Saturation field of competing exchange on a six-coordinated hexagonal net, J = (−1, 1)

Spins 1/2 sit on an infinite six-coordinated hexagonal net. Its 3D cell has three sites (A1 to A3), and A2(1,0,0) is A2 shifted by (1,0,0) cells. Each cell's nine bonds form two symmetry classes:
class 1, J₁ = −1: A1–A2, A1–A2(1,0,0), A1–A3(0,0,−1), A1–A3(0,−1,−1), A2–A3, A2–A3(−1,−1,0) (making a connected net)
class 2, J₂ = 1: A1–A1(0,0,1), A2–A2(0,0,1), A3–A3(0,0,1) (making chains)
H = Σ J Sᵢ·Sⱼ − h Σ Sᶻᵢ counts each bond once, with ħ = 1. Bound h*, the least h at which the fully polarized state is a ground state.

Bounds are rounded outwards (lower ones down, upper ones up). Gaps come from the printed bounds.

Let p₁, p₂ average the singlet projector Π = 1/4 − S·S by class, and n average ν = 1/2 − Sᶻ. A cell's energy exceeds the polarized state's by 6p₁ − 3p₂ + 3hn. Since 0 ≤ Πᵢⱼ ≤ νᵢ + νⱼ, and the antiferromagnetic couplings sum to 2 at A1, h* ≤ 2.

Give a magnon, or one flipped spin, the amplitudes u = −1, 0, 1 on A1, A2, A3, changing sign with each step along the third axis. A bond's Π is then (Δu)²/2, and by class Σ(Δu)² is 4 × 1² = 4 and 2 × 2² = 8. So h* ≥ (−4 + 8)/(2 × 2) = 1.

This optimized state lies below the polarized one for h under its entry, by interval arithmetic.
state | h* ≥
one magnon, with Bloch phases (0°, 0°, 149°) per cell | 1.151
A search for compact bound states of two, three or four magnons found none that beats one magnon.

Spread the coefficients of 6p₁ − 3p₂ + 3hn over a cluster to make an operator W, perhaps with added terms whose weights cancel over equivalent places. If W ≥ 0, then summing its symmetry copies shows that no state lies below the polarized one, so h* ≤ h. Here are six of 47 clusters tried with tuned weights, each the best trade-off of bound and simplicity in its size range, except V, picked as a weaker contrast:
I, a square with one of its 15 neighbours: A1, A2, A2(0,0,1), A1(0,0,1), A3
II, a square with three of its 15 neighbours: A1, A2, A2(0,0,1), A1(0,0,1), A3, A3(0,0,1), A3(0,0,−1)
III, a square with five of its 15 neighbours: A1, A2, A2(0,0,1), A1(0,0,1), A3, A3(0,0,1), A3(0,0,−1), A2(0,0,−1), A1(0,0,2)
IV, a square with seven of its 15 neighbours: A1, A2, A2(0,0,1), A1(0,0,1), A3, A3(0,0,1), A3(0,0,−1), A2(0,0,−1), A1(0,0,2), A1(0,0,−1), A2(0,0,2)
V, a class-2 bond with its ten neighbours: A1, A1(0,0,1), A1(0,0,−1), A1(0,0,2), A2, A3, A2(1,0,0), A3(0,−1,0), A2(0,0,1), A3(0,0,−1), A2(1,0,1), A3(0,−1,−1)
VI, a square with eight of its 14 neighbours and two further sites: A1, A2, A3, A1(0,0,1), A2(0,0,1), A3(0,0,−1), A2(0,0,−1), A3(0,0,1), A1(0,0,−1), A1(0,0,2), A2(1,0,0), A3(0,−1,0), A2(0,0,2), A3(0,0,−2)
The table has the best h at which a search by Newton's method certified each, to 0.001, with the number of free weights in brackets.
cluster | sites | equal weights | tuned weights | added pair terms | added three-site terms | gap relative to 1.151 | seconds
I | 5 | 1.952 | 1.381 (3) | 1.348 (7) | 1.337 (15) | 16% | 0.7
II | 7 | 1.447 | 1.253 (6) | 1.242 (18) | 1.215 (58) | 5.6% | 2
III | 9 | 1.507 | 1.214 (9) | 1.207 (33) | not run | 4.9% | 2
IV | 11 | 1.469 | 1.176 (12) | 1.169 (52) | not run | 1.6% | 4
V | 12 | 1.639 | 1.263 (7) | 1.165 (25) | not run | 1.2% | 8
VI | 14 | 1.659 | 1.165 (17) | 1.153 (79) | not run | 0.17% | 44

At h = 1.18, number the sites of IV from 1 to 11 and share out these weights evenly:
Π, class 1, total 6: 1.67 over 1–2, 3–4; 1.31 over 1–7, 3–6; 1.99 over 2–5, 4–5; 0.73 over 6–9, 7–8; 0.3 over 8–10, 9–11
Π, class 2, total −3: −1.03 over 1–4, 2–3; −0.5 over 1–10, 3–11; −0.63 over 2–8, 4–9; −0.84 over 5–6, 5–7
ν, total 3.54: 0.95 over 1, 3; 0.97 over 2, 4; 0.5 over 5; 0.44 over 6, 7; 0.33 over 8, 9; 0.35 over 10, 11
With 1 to 6 flipped spins, W's lowest levels are 0.0022, 0.0036, 0.0019, 0.060, 0.12, 0.25, and no other sector of flipped spins goes below the least of them. Interval Cholesky factorization proves W ≥ 0.0019 outside the polarized state, where it vanishes, so h* ≤ 1.18. The table's 1.176 comes from a separate certificate at that h, with the weights tuned to seven decimals.

The best upper bound is the table's entry for VI with added pair terms, whose certificate isn't printed. So 1.151 ≤ h* ≤ 1.153. The two sides are only 0.002 apart.